Raising a lower bound with many small moment matrices: 6 electrons in 6 orbitals of diazomethane

Diazomethane (CH₂N₂, SMILES C=[N+]=[N-], with its heavy atoms numbered from the left). Bond lengths in Å: C–N2 1.25; N2–N3 1.13; C–H4 1.07. We keep 6 electrons in 6 localized RHF/6-31G* orbitals, and freeze the other 16. Filled in the mean field: 1 = σ(N2–N3), 2 = σ(C–H4), 3 = π(C–N2). Empty: 4 = π*(C–N2–N3), 5 = σ*(C–H4), 6 = σ*(N2–N3).

Let a_p and b_p remove an up and a down electron from orbital p, and E_pq = a_p†a_q + b_p†b_q. Then H = Σ h_pq E_pq + ½ Σ (pq|rs) (E_pq E_rs − δ_qr E_ps) is defined by these rounded integrals, with h_pq = h_qp and (pq|rs) = (qp|rs) = (rs|pq). Any others are set to zero. That can drop small repulsion integrals, apart from their mean field, which we add to h. With that and the rounding, this H is only a model of the active space. Energies are in millihartree.
h11 = −3564, h22 = −2686, h33 = −2547, h44 = −2232, h55 = −1748, h66 = −1655, h12 = 2, h15 = −1, h16 = −201, h25 = −229, h34 = 117, h56 = 7
(11|11) = 921, (11|22) = 240, (11|33) = 398, (11|44) = 532, (11|55) = 240, (11|66) = 827, (22|22) = 699, (22|33) = 408, (22|44) = 346, (22|55) = 646, (22|66) = 236, (33|33) = 501, (33|44) = 456, (33|55) = 402, (33|66) = 386, (44|44) = 504, (44|55) = 342, (44|66) = 531, (55|55) = 650, (55|66) = 236, (66|66) = 817
(13|13) = 16, (14|14) = 27, (15|15) = 2, (16|16) = 174, (23|23) = 24, (24|24) = 18, (25|25) = 155, (34|34) = 122, (35|35) = 15, (36|36) = 12, (45|45) = 12, (46|46) = 38
(11|12) = 10, (11|15) = 8, (11|16) = 17, (11|25) = 33, (11|26) = −8, (11|34) = −153, (22|12) = −7, (22|15) = −4, (22|16) = 28, (22|25) = 9, (22|26) = 8, (22|34) = 93, (33|12) = −3, (33|16) = 70, (33|25) = 85, (33|26) = 2, (33|34) = 5, (33|56) = 3, (44|15) = 2, (44|16) = 45, (44|25) = 69, (44|34) = −62, (44|56) = 2, (55|12) = −6, (55|15) = −3, (55|16) = 30, (55|25) = −11, (55|26) = 8, (55|34) = 89, (66|12) = 9, (66|15) = 7, (66|16) = −16, (66|25) = 33, (66|26) = −8, (66|34) = −147
(12|16) = −3, (12|34) = −2, (13|14) = −18, (13|36) = 12, (13|46) = −20, (14|23) = −2, (14|24) = −3, (14|36) = −14, (14|45) = −2, (14|46) = 16, (15|34) = −2, (16|25) = 8, (16|26) = 4, (16|34) = −35, (16|56) = 3, (23|24) = 20, (23|35) = 16, (23|45) = 14, (24|35) = 14, (24|45) = 13, (24|46) = −3, (25|34) = 30, (25|56) = 3, (26|34) = 3, (35|45) = 13, (36|46) = −18

E₀ is the lowest energy of this finite-basis H for 6 electrons with total spin 0. ⟨H⟩ is linear in the moments γ_pq = ⟨E_pq⟩ and Γ(pq|rs) = ⟨E_pq E_rs⟩ − δ_qr γ_ps, the spin-free one- and two-electron reduced density matrices (RDMs). As H is real, we can take the state to be real, with γ_pq = γ_qp and Γ(pq|rs) = Γ(rs|pq) = Γ(qp|sr). Minimizing ⟨H⟩ over all values of the moments that meet a chosen set of necessary conditions is a semidefinite program, and gives a lower bound (the variational 2-RDM method, or bootstrap).

Our operators are the excitations E_pq, the triplet excitations M_pq = √6 b_p†a_q, the singlet pairs S_pq = b_q a_p + b_p a_q, the triplet pairs T_pq = √6 a_q a_p, the hole pairs S† and T†, and c_p = √2 a_p and c†. The square roots only clear fractions. Averaging a state over all directions of its spin leaves γ and Γ unchanged, so we always do so, for trial states too. Then γ and Γ determine the averages of our operators' products. Normal ordering gives
⟨S_pq†S_rs⟩ = Γ(pr|qs) + Γ(ps|qr)
⟨T_pq†T_rs⟩ = Γ(pr|qs) − Γ(ps|qr)
For holes, add 2δ_pq w_rs + 2δ_rs w_pq − δ_ps w_rq − δ_rq w_ps to each Γ(pq|rs), where w = δ − γ.

The N-representability conditions that we impose are:
- Sum rules, two for the number of electrons and one for the total spin: Σ γ_pp = 6, Σ_r Γ(pq|rr) = 5γ_pq and Σ_r Γ(pr|rq) = −γ_pq.
- Box bounds: 0 ≤ γ_pp ≤ 2, 0 ≤ Γ(pp|qq) ≤ 4, and any other γ is within ±1 and Γ within ±2.
- ⟨A†A⟩ ≥ 0 for each single operator A above.
- The square O†O has ⟨O†O⟩ ≥ 0 for every real combination O of the operators in a chosen basis, so that their moment matrix ⟨A†B⟩ is positive semidefinite. It has a block for each type of operator, and the constant 1 counts as type E. Complete blocks give the P (S, T), Q (S†, T†) and G (E, M) conditions.

This H is small enough to diagonalize, so we do that first. To make a trial state, we take the main kets of the exact lowest state, and optimize and round their amplitudes. This trial state, which we don't normalize, gives an upper bound. In its kets, pq creates the singlet pair a_p†b_q† + a_q†b_p†, and pp creates a_p†b_p†.
ψ = 200|11 22 33⟩ − 27|11 22 44⟩ − 17|11 33 55⟩ − 9|22 33 66⟩ + 4|11 23 45⟩ − 3|11 22 34⟩ − 2|11 33 44⟩ + 2|11 44 55⟩ − 2|13 22 46⟩ − 2|22 33 44⟩ + |16 22 34⟩ + |22 44 66⟩ + |33 55 66⟩
Its energy is U ≈ −11409.746, and its correlation energy, counted from its first ket, is 41. The orbitals hold 2.00, 1.98, 1.96, 0.04, 0.02 and 0.00 electrons. By the gap we mean U minus the lower bound, and by a gain or loss a rise or fall of the lower bound. We also solve with complete blocks beforehand, and use that bound and E₀ to judge our progress and decide when to stop.

We start with these operators in the basis:
Complete blocks: E, M
The bound is then −11418.86.

Small matrices are cheaper than large ones, so instead of enlarging that basis we now choose small sets of operators of one type, and require each set's own moment matrix to be positive semidefinite. Sets may overlap. A step can start a new set, extend one, or merge two, and its cost is the number of new entries below the diagonal. At each step we look for moves that would rule out the current minimizer, and shortlist them by cheap estimates that use ψ. We try each candidate by solving again, and keep the one that gains most for its cost. Those that we show or work through are picked afterwards: the best of each sort of move, and a random sample of the others. Choices are made before rounding, and ties or very near ties are broken arbitrarily. Gains, losses and computed bounds follow from the rounded gaps, so a very small gain or loss shows as zero. Moments, matrix entries, weights and other diagnostics are each rounded from unrounded values, so they can disagree in the last digits, or show as zero when small. Numbers are computed in floating point unless they are called proved. Proved bounds are rounded outwards, and the windows between them come from the printed numbers, as do percentages. By the minimizer we mean the optimal moments, taken near their analytic centre if they aren't unique.

The dual solution is a certificate: it writes ⟨H⟩ as the bound plus nonnegative terms, such as weighted squares. A term's slack is its value in ψ, so the slacks add up to the gap and show where the bound, or ψ, falls short. In a tight certificate, an operator's square can therefore have a large weight only if the operator nearly annihilates ψ. A certificate's split into squares isn't unique, so squares that we quote in different places can come from different splits.

Step 1. The gap is 9.11. We try 18 candidates, and show 6.
Terms with most slack, taking at most one from each block: the square of E45 + 0.44 E23 + 0.32 E24 + 0.27 E32 + … with weight 109 has 1.6; the square of M24 + 0.89 M35 − 0.44 M14 + 0.31 M36 + … with weight 21 has 1.5.
The off-diagonal moments that lower the minimizer's energy most, relative to ψ, are Γ(25|25) = −0.200 (−0.168 in ψ; coefficient 155 in ⟨H⟩, counting every term with this moment), Γ(16|16) = −0.115 (−0.089 in ψ; coefficient 174 in ⟨H⟩), Γ(24|24) = −0.17 (−0.02 in ψ; coefficient 18 in ⟨H⟩) and Γ(35|35) = −0.18 (0.00 in ψ; coefficient 15 in ⟨H⟩).
candidate | a violated O | ⟨O†O⟩ | in ψ | cost | gain
start {S22, S33, S55} | S55 + 0.1 S22 + 0.1 S33 | −0.032 | 0.040 | 3 | 1.51
start {S33, S44, S55} | S44 + 0.9 S55 + 0.2 S33 | −0.070 | 0.046 | 3 | 0.81
start {S22†, S33†, S44†} | S33† + 0.9 S22† + 0.2 S44† | −0.062 | 0.036 | 3 | 0.65
start {T16, T25} | T16 − 0.8 T25 | −0.0013 | 0.0021 | 1 | 0.00
start {T16†, T25†} | T25† − 0.8 T16† | −0.0013 | 0.0037 | 1 | 0.00
start {T16†, T34†} | T34† − 0.9 T16† | −0.0016 | 0.0028 | 1 | 0.01
We start {S22, S33, S55}.

Step 2. The gap is 7.60. We try 18 candidates, and show 5.
Slack in each block or other part of the certificate, leaving out any that rounds to zero: single operators 0.2, E 3.8, M 3.3, S 0.3.
The minimizer has Γ(14|14) = −0.109 (−0.02 in ψ; coefficient 27 in ⟨H⟩), Γ(34|34) = −0.276 (−0.264 in ψ; coefficient 122 in ⟨H⟩), Γ(11|11) = 1.99, Γ(13|13) = 0.00, Γ(33|33) = 1.96 and Γ(44|44) = 0.0395. For O = S44 + 0.14 S33 + 0.05 S11,
⟨O†O⟩ = 2Γ(44|44) + 0.0392Γ(33|33) + 0.005Γ(11|11) + 0.56Γ(34|34) + 0.2Γ(14|14) + 0.028Γ(13|13) = 0.0790 + 0.0768 + 0.0100 − 0.1546 − 0.0218 + 0.0000 = −0.0106, against 0.0071 in ψ.
candidate | a violated O | ⟨O†O⟩ | in ψ | cost | gain
add S34 to {S22, S33, S55} | S34 + S55 + 0.1 S22 | −0.040 | 0.0037 | 3 | 0.09
add S44 to {S22, S33, S55} | S44 + 0.7 S55 + 0.2 S33 + 0.14 S22 | −0.055 | 0.037 | 3 | 0.77
start {S11, S33, S44} | S44 + 0.14 S33 + 0.05 S11 | −0.011 | 0.0071 | 3 | 0.75
start {S22, S33, S44} | S44 + 0.14 S33 + 0.1 S22 | −0.016 | 0.033 | 3 | 0.65
start {T16†, T34†} | T16† − T34† | −0.0021 | 0.0029 | 1 | 0.02
We add S44 to {S22, S33, S55}.

Step 3. The gap is 6.83. We try 18 candidates, and show 7.
Off the diagonal, the energy is lowered most by Γ(16|16) = −0.115 (−0.089 in ψ; coefficient 174 in ⟨H⟩), Γ(14|14) = −0.11 (−0.02 in ψ; coefficient 27 in ⟨H⟩) and Γ(25|25) = −0.181 (−0.168 in ψ; coefficient 155 in ⟨H⟩).
The minimizer has Γ(15|15) = −0.108 (0.00 in ψ; coefficient 2 in ⟨H⟩), Γ(11|11) = 1.99, Γ(12|12) = 0.00, Γ(22|22) = 1.98, Γ(25|25) = −0.181 and Γ(55|55) = 0.0175. For O = S55 + 0.1 S22 + 0.05 S11,
⟨O†O⟩ = 2Γ(55|55) + 0.02Γ(22|22) + 0.005Γ(11|11) + 0.4Γ(25|25) + 0.2Γ(15|15) + 0.02Γ(12|12) = 0.0350 + 0.0396 + 0.0100 − 0.0724 − 0.0216 + 0.0000 = −0.0094, against 0.011 in ψ.
candidate | a violated O | ⟨O†O⟩ | in ψ | cost | gain
add S11 to {S22, S33, S44, S55} | S44 + S55 + 0.2 S33 + 0.1 S11 + 0.1 S22 | −0.039 | 0.050 | 4 | 1.13
add S66 to {S22, S33, S44, S55} | S44 + 0.9 S66 + 0.2 S33 | −0.018 | 0.027 | 4 | 0.07
start {S16, S34} | S16 − 0.6 S34 | −0.0012 | 0.0013 | 1 | 0.05
start {S11†, S33†, S44†} | S11† + S33† + 0.2 S44† | −0.052 | 0.020 | 3 | 0.60
start {S25†, S34†} | S25† + 0.8 S34† | −0.0021 | 0.0019 | 1 | 0.01
start {S33†, S44†} | S33† + 0.14 S44† | −0.0013 | 0.00012 | 1 | 0.02
start {T16, T25} | T16 − T25 | −0.0026 | 0.0029 | 1 | 0.00
We add S11 to {S22, S33, S44, S55}.

Step 4. The gap is 5.70. We try 18 candidates, and show 5.
The minimizer has γ44 = 0.0417 (0.0387 in ψ) and γ66 = 0.0063 (0.0047 in ψ). For A = T34† and B = T16†,
⟨A†A⟩ = 6 − 3γ33 − 3γ44 + Γ(33|44) − Γ(34|43) = 0.0003
⟨A†B⟩ = Γ(13|64) − Γ(14|63) = 0.00105, ⟨B†B⟩ = 6 − 3γ11 − 3γ66 + Γ(11|66) − Γ(16|61) = 0.0008
So O = A − 0.8B has ⟨O†O⟩ = −0.00087, against 0.0027 in ψ.
candidate | a violated O | ⟨O†O⟩ | in ψ | cost | gain
add S66 to {S11, S22, S33, S44, S55} | S66 + 0.9 S44 + 0.2 S33 + 0.08 S11 | −0.037 | 0.028 | 5 | 0.23
start {S25, S34} | S25 + 0.7 S34 | −0.0018 | 0.0016 | 1 | 0.02
start {S12†, S44†} | S12† − 0.01 S44† | −0.00059 | 0.00044 | 1 | 0.00
start {T25, T34} | T25 + 0.8 T34 | −0.0081 | 0.0031 | 1 | 0.11
start {T16†, T34†} | T34† − 0.8 T16† | −0.00087 | 0.0027 | 1 | 0.00
We start {T25, T34}.

Step 5. The gap is 5.59. We try 18 candidates, and show 7.
The minimizer has Γ(26|56) = −0.0044 (0.000 in ψ; coefficient 0 in ⟨H⟩), Γ(11|11) = 1.99, Γ(12|15) = 0.000, Γ(16|16) = −0.107, Γ(22|55) = 0.000, Γ(25|52) = 0.000 and Γ(66|66) = 0.0062. For O = S25 + S66 + 0.05 S11,
⟨O†O⟩ = [Γ(22|55) + Γ(25|52)] + 2Γ(66|66) + 0.005Γ(11|11) + 4Γ(26|56) + 0.2Γ(12|15) + 0.2Γ(16|16) = 0.0000 + 0.0124 + 0.0100 − 0.0176 + 0.0000 − 0.0214 = −0.0166, against 0.0009 in ψ.
candidate | a violated O | ⟨O†O⟩ | in ψ | cost | gain
add S16 to {S11, S22, S33, S44, S55} | S44 − 0.8 S16 + 0.14 S33 + 0.03 S11 + 0.02 S22 | −0.0017 | 0.0028 | 5 | 0.01
add S66 to {S11, S22, S33, S44, S55} | S66 + 0.9 S44 + 0.2 S33 + 0.08 S11 | −0.038 | 0.028 | 5 | 0.23
add T16 to {T25, T34} | T16 − 0.9 T25 | −0.0011 | 0.0025 | 2 | 0.00
start {S11, S25, S66} | S25 + S66 + 0.05 S11 | −0.017 | 0.0009 | 3 | 0.00
start {S22†, S33†, S44†} | S33† + 0.6 S22† + 0.15 S44† | −0.025 | 0.011 | 3 | 0.21
start {T16, T34} | T16 − 0.4 T34 | −0.00041 | 0.00077 | 1 | 0.00
start {T12†, T34†} | T34† − 0.5 T12† | −0.0020 | 0.0029 | 1 | 0.00
We start {S22†, S33†, S44†}.

Step 6. The gap is 5.38. We try 18 candidates, and show 5.
Slack by part: single operators 0.1, E 2.8, M 1.9, S 0.4, S† 0.1, T 0.1.
Terms with most slack: the square of E45 − 0.58 E13 + 0.48 E32 − 0.34 E54 + … with weight 56 has 0.8; the square of M44 − 0.42 M55 − 0.39 M25 − 0.23 M22 + … with weight 46 has 0.5.
The minimizer has Γ(14|14) = −0.07 (−0.02 in ψ; coefficient 27 in ⟨H⟩) and Γ(16|16) = −0.108 (−0.089 in ψ; coefficient 174 in ⟨H⟩). For A = S11†, B = S66† and C = S44†,
⟨A†A⟩ = 4 − 4γ11 + 2Γ(11|11) = 0.0120
⟨A†B⟩ = 2Γ(16|16) = −0.216, ⟨B†B⟩ = 4 − 4γ66 + 2Γ(66|66) = 3.99
⟨A†C⟩ = 2Γ(14|14) = −0.140, ⟨B†C⟩ = 2Γ(46|46) = 0.00, ⟨C†C⟩ = 4 − 4γ44 + 2Γ(44|44) = 3.92
So O = A + 0.05B + 0.04C has ⟨O†O⟩ = −0.0046, against 0.0037 in ψ.
candidate | a violated O | ⟨O†O⟩ | in ψ | cost | gain
add S55† to {S22†, S33†, S44†} | S22† + S33† + 0.15 S44† + 0.1 S55† | −0.033 | 0.0011 | 3 | 0.25
start {S11, S33, S66} | S66 + 0.05 S11 + 0.03 S33 | −0.0029 | 0.0037 | 3 | 0.11
start {S25, S34} | S25 + 0.9 S34 | −0.0055 | 0.0024 | 1 | 0.06
start {S11†, S44†, S66†} | S11† + 0.05 S66† + 0.04 S44† | −0.0046 | 0.0037 | 3 | 0.51
start {S22†, S34†, S55†} | S22† + S34† + 0.1 S55† | −0.022 | 0.0026 | 3 | 0.06
We start {S11†, S44†, S66†}.

Step 7. The gap is 4.87. We try 18 candidates, and show 6.
Off the diagonal, the energy is lowered most by Γ(16|16) = −0.107 (−0.089 in ψ; coefficient 174 in ⟨H⟩), Γ(25|25) = −0.180 (−0.168 in ψ; coefficient 155 in ⟨H⟩) and Γ(34|34) = −0.276 (−0.264 in ψ; coefficient 122 in ⟨H⟩).
The minimizer has Γ(34|34) = −0.276 (−0.264 in ψ; coefficient 122 in ⟨H⟩) and Γ(36|36) = −0.05 (0.00 in ψ; coefficient 12 in ⟨H⟩). For A = S33†, B = S44† and C = S66†,
⟨A†A⟩ = 4 − 4γ33 + 2Γ(33|33) = 0.0792
⟨A†B⟩ = 2Γ(34|34) = −0.5510, ⟨B†B⟩ = 4 − 4γ44 + 2Γ(44|44) = 3.916
⟨A†C⟩ = 2Γ(36|36) = −0.106, ⟨B†C⟩ = 2Γ(46|46) = 0.00, ⟨C†C⟩ = 4 − 4γ66 + 2Γ(66|66) = 3.99
So O = A + 0.14B + 0.03C has ⟨O†O⟩ = −0.0011, against 0.0037 in ψ.
candidate | a violated O | ⟨O†O⟩ | in ψ | cost | gain
merge {S22†, S33†, S44†} and {S11†, S44†, S66†} | S33† + 0.9 S11† + 0.16 S44† + 0.1 S66† | −0.016 | 0.015 | 4 | 0.16
add S25 to {S11, S22, S33, S44, S55} | S25 − 0.8 S44 − 0.1 S33 | −0.0037 | 0.0015 | 5 | 0.05
add S12† to {S22†, S33†, S44†} | S12† − 0.8 S33† − 0.14 S44† | −0.021 | 0.0041 | 3 | 0.07
add S55† to {S22†, S33†, S44†} | S22† + 0.9 S33† + 0.15 S44† + 0.1 S55† | −0.026 | 0.0024 | 3 | 0.24
add S66† to {S22†, S33†, S44†} | S33† + 0.2 S22† + 0.14 S44† + 0.03 S66† | −0.0025 | 0.0048 | 3 | 0.06
start {S25†, S34†} | S25† + 0.9 S34† | −0.011 | 0.0022 | 1 | 0.17
We start {S25†, S34†}.

Step 8. The gap is 4.70. We try 18 candidates, and show 6.
candidate | a violated O | ⟨O†O⟩ | in ψ | cost | gain
merge {S22†, S33†, S44†} and {S11†, S44†, S66†} | S11† + S33† + 0.16 S44† + 0.1 S66† | −0.018 | 0.013 | 4 | 0.16
add S66 to {S11, S22, S33, S44, S55} | S44 + 0.8 S66 + 0.16 S33 | −0.023 | 0.011 | 5 | 0.15
add S55† to {S22†, S33†, S44†} | S22† + S33† + 0.15 S44† + 0.1 S55† | −0.029 | 0.0011 | 3 | 0.34
add S22† to {S25†, S34†} | S34† + 0.3 S22† | −0.0018 | 0.0047 | 2 | 0.04
start {S11†, S34†} | S34† − 0.7 S11† | −0.0095 | 0.0074 | 1 | 0.03
start {T25†, T34†} | T34† + 0.8 T25† | −0.00063 | 0.0029 | 1 | 0.02
We add S55† to {S22†, S33†, S44†}.

Step 9. The gap is 4.36. We try 18 candidates, and show 5.
The minimizer has Γ(34|34) = −0.277 (−0.264 in ψ; coefficient 122 in ⟨H⟩) and Γ(36|36) = −0.05 (0.00 in ψ; coefficient 12 in ⟨H⟩). For A = S33†, B = S44† and C = S66†,
⟨A†A⟩ = 4 − 4γ33 + 2Γ(33|33) = 0.0790
⟨A†B⟩ = 2Γ(34|34) = −0.5534, ⟨B†B⟩ = 4 − 4γ44 + 2Γ(44|44) = 3.91
⟨A†C⟩ = 2Γ(36|36) = −0.107, ⟨B†C⟩ = 2Γ(46|46) = −0.01, ⟨C†C⟩ = 4 − 4γ66 + 2Γ(66|66) = 3.99
So O = A + 0.14B + 0.03C has ⟨O†O⟩ = −0.0022, against 0.0037 in ψ.
candidate | a violated O | ⟨O†O⟩ | in ψ | cost | gain
merge {S11†, S44†, S66†} and {S25†, S34†} | S34† − 0.8 S11† + 0.5 S25† | −0.017 | 0.0086 | 6 | 0.15
add S25 to {S11, S22, S33, S44, S55} | S25 − 0.9 S44 − 0.12 S33 | −0.0072 | 0.0014 | 5 | 0.05
add S33† to {S11†, S44†, S66†} | S33† + 0.9 S11† + 0.16 S44† + 0.1 S66† | −0.016 | 0.015 | 3 | 0.12
start {S25, S33, S44} | S25 − 0.9 S44 − 0.12 S33 | −0.0072 | 0.0014 | 3 | 0.03
start {S11†, S34†} | S34† − 0.7 S11† | −0.011 | 0.0074 | 1 | 0.04
We start {S11†, S34†}.

Step 10. The gap is 4.32. We try 19 candidates, and show 7.
candidate | a violated O | ⟨O†O⟩ | in ψ | cost | gain
merge {S11†, S44†, S66†} and {S11†, S34†} | S11† − 0.9 S34† + 0.05 S66† | −0.0074 | 0.0035 | 2 | 0.08
merge {S25†, S34†} and {S22†, S33†, S44†, S55†} | S22† + S34† + 0.1 S33† + 0.1 S55† + 0.01 S44† | −0.021 | 0.0025 | 8 | 0.10
add S25 to {S11, S22, S33, S44, S55} | S25 − 0.9 S44 − 0.12 S33 | −0.0073 | 0.0014 | 5 | 0.05
add S33† to {S11†, S44†, S66†} | S33† + 0.9 S11† + 0.16 S44† + 0.1 S66† | −0.019 | 0.015 | 3 | 0.13
add S34† to {S11†, S44†, S66†} | S11† − 0.9 S34† + 0.05 S66† | −0.0074 | 0.0035 | 3 | 0.08
start {S11, S33, S66} | S66 + 0.05 S11 + 0.03 S33 | −0.0028 | 0.0037 | 3 | 0.07
start {S25, S33, S44} | S25 − 0.9 S44 − 0.12 S33 | −0.0073 | 0.0014 | 3 | 0.03
We add S33† to {S11†, S44†, S66†}.

Step 11. The gap is 4.19. We try 20 candidates, and show 6.
The minimizer has Γ(13|14) = 0.0028 (−0.0003 in ψ; coefficient −36 in ⟨H⟩) and Γ(33|34) = −0.037 (−0.029 in ψ; coefficient 10 in ⟨H⟩). For A = S34†, B = S11† and C = S33†,
⟨A†A⟩ = 2 − γ33 − γ44 + Γ(33|44) + Γ(34|43) = 0.0027
⟨A†B⟩ = 2Γ(13|14) = 0.0057, ⟨B†B⟩ = 4 − 4γ11 + 2Γ(11|11) = 0.012
⟨A†C⟩ = −2γ34 + 2Γ(33|34) = −0.011, ⟨B†C⟩ = 2Γ(13|13) = 0.013, ⟨C†C⟩ = 4 − 4γ33 + 2Γ(33|33) = 0.08
So O = A − 0.6B + 0.2C has ⟨O†O⟩ = −0.0041, against 0.0046 in ψ.
candidate | a violated O | ⟨O†O⟩ | in ψ | cost | gain
merge {S11†, S34†} and {S11†, S33†, S44†, S66†} | S11† − 0.9 S34† − 0.05 S33† + 0.05 S66† + 0.03 S44† | −0.012 | 0.0021 | 3 | 0.11
add S66 to {S11, S22, S33, S44, S55} | S44 + 0.8 S66 + 0.16 S33 | −0.024 | 0.011 | 5 | 0.23
add S33† to {S11†, S34†} | S34† − 0.6 S11† + 0.2 S33† | −0.0041 | 0.0046 | 2 | 0.05
add S66† to {S11†, S34†} | S11† − 0.9 S34† + 0.05 S66† | −0.0075 | 0.0035 | 2 | 0.06
add S34† to {S11†, S33†, S44†, S66†} | S11† − 0.9 S34† + 0.05 S66† | −0.0075 | 0.0035 | 4 | 0.11
start {S33, S44, S66} | S44 + 0.8 S66 + 0.16 S33 | −0.024 | 0.011 | 3 | 0.09
We add S66 to {S11, S22, S33, S44, S55}.

Step 12. The gap is 3.96. We try 21 candidates, and show 7.
The minimizer has Γ(13|64) = 0.0027 (0.0005 in ψ; coefficient −40 in ⟨H⟩) and Γ(33|44) = 0.0017 (0.0034 in ψ). For A = T16 and B = T34,
⟨A†A⟩ = Γ(11|66) − Γ(16|61) = 0
⟨A†B⟩ = Γ(13|64) − Γ(14|63) = 0.0029, ⟨B†B⟩ = Γ(33|44) − Γ(34|43) = 0.0006
So O = A − 0.9B has ⟨O†O⟩ = −0.0047, against 0.0028 in ψ.
candidate | a violated O | ⟨O†O⟩ | in ψ | cost | gain
merge {S11†, S34†} and {S11†, S33†, S44†, S66†} | S11† − 0.9 S34† + 0.05 S66† − 0.04 S33† + 0.03 S44† | −0.011 | 0.0020 | 3 | 0.06
add S34† to {S22†, S33†, S44†, S55†} | S22† + S34† + 0.1 S55† | −0.020 | 0.0026 | 4 | 0.09
add S12† to {S11†, S33†, S44†, S66†} | S12† − 0.9 S33† − 0.15 S44† | −0.020 | 0.0033 | 4 | 0.08
add T16 to {T25, T34} | T16 − 0.9 T34 | −0.0047 | 0.0028 | 2 | 0.18
start {S22, S34, S55} | S34 + S55 + 0.1 S22 | −0.020 | 0.0037 | 3 | 0.02
start {S16†, S34†} | S16† − 0.7 S34† | −0.0016 | 0.0016 | 1 | 0.06
start {T16, T34} | T16 − 0.9 T34 | −0.0047 | 0.0028 | 1 | 0.18
We start {T16, T34}.

We stop here, because the gap meets our target of 3.86. We did try 19 more candidates, which would have gained up to 0.11, but we leave them out. We end with 7 sets and 31 entries, for which the bound is −11413.53 and the gap is 3.78:
set | loss if removed
S11, S22, S33, S44, S55, S66 | 1.24
S25†, S34† | 0.27
S22†, S33†, S44†, S55† | 0.85
S11†, S34† | 0.03
S11†, S33†, S44†, S66† | 0.79
T25, T34 | 0.20
T16, T34 | 0.18
Merging all the sets of each type would take 46 entries and leave a gap of 3.57.

Completing every block, which gives all of P, Q and G, would leave a gap of 3.19. Adding the T1 and T2 conditions as well, ⟨O†O + OO†⟩ ≥ 0 for every cubic O, would leave 0.496.

The sum-of-squares certificate for the conditions that we chose, rounded to rational numbers and verified in exact arithmetic, proves E₀ ≥ −11413.53. These are some of its main squares:
weight | operator | slack
877 | E16 + 0.31 E33 + 0.28 E44 − 1.15 + … | 0.30
720 | E22 + 0.99 E55 + 0.54 E33 − 3.03 + … | 0.38
408 | E25 + 0.1 E34 + 0.09 E52 − 0.14 + … | 0.11
119 | M25 + 0.15 M55 − 0.12 M33 + 0.11 M34 + … | 0.10
79 | E33 + E44 − 0.04 E55 − 2.04 + … | 0.06
48 | M34 + 0.55 M44 − 0.13 M43 + 0.06 M33 + … | 0.12
The sum E33 + E44 counts the electrons in π(C–N2) and π*(C–N2–N3) together, and that number fluctuates much less than its parts: its variance is 0.00078 in ψ, against 0.072 for E33 alone.
The sum E22 + E55 counts the electrons in σ(C–H4) and σ*(C–H4) together, and that number fluctuates much less than its parts: its variance is 0.00039 in ψ, against 0.030 for E22 alone.
To see why E25 and E52 go together, note that E25|11 33 55⟩ = E52|11 22 33⟩. These kets have amplitudes −17 and 200 in ψ, so they cancel in E25 + 0.085 E52. Its square averages to 0.00081 in ψ, against 0.015 for E25 alone.

With the trial state, we have proved −11413.53 ≤ E₀ ≤ −11409.74, a window of 3.79, or 9.2% of ψ's correlation energy. Our earlier diagonalization gave E₀ ≈ −11410.23, so the lower bound is off by 3.30 and the upper by 0.49.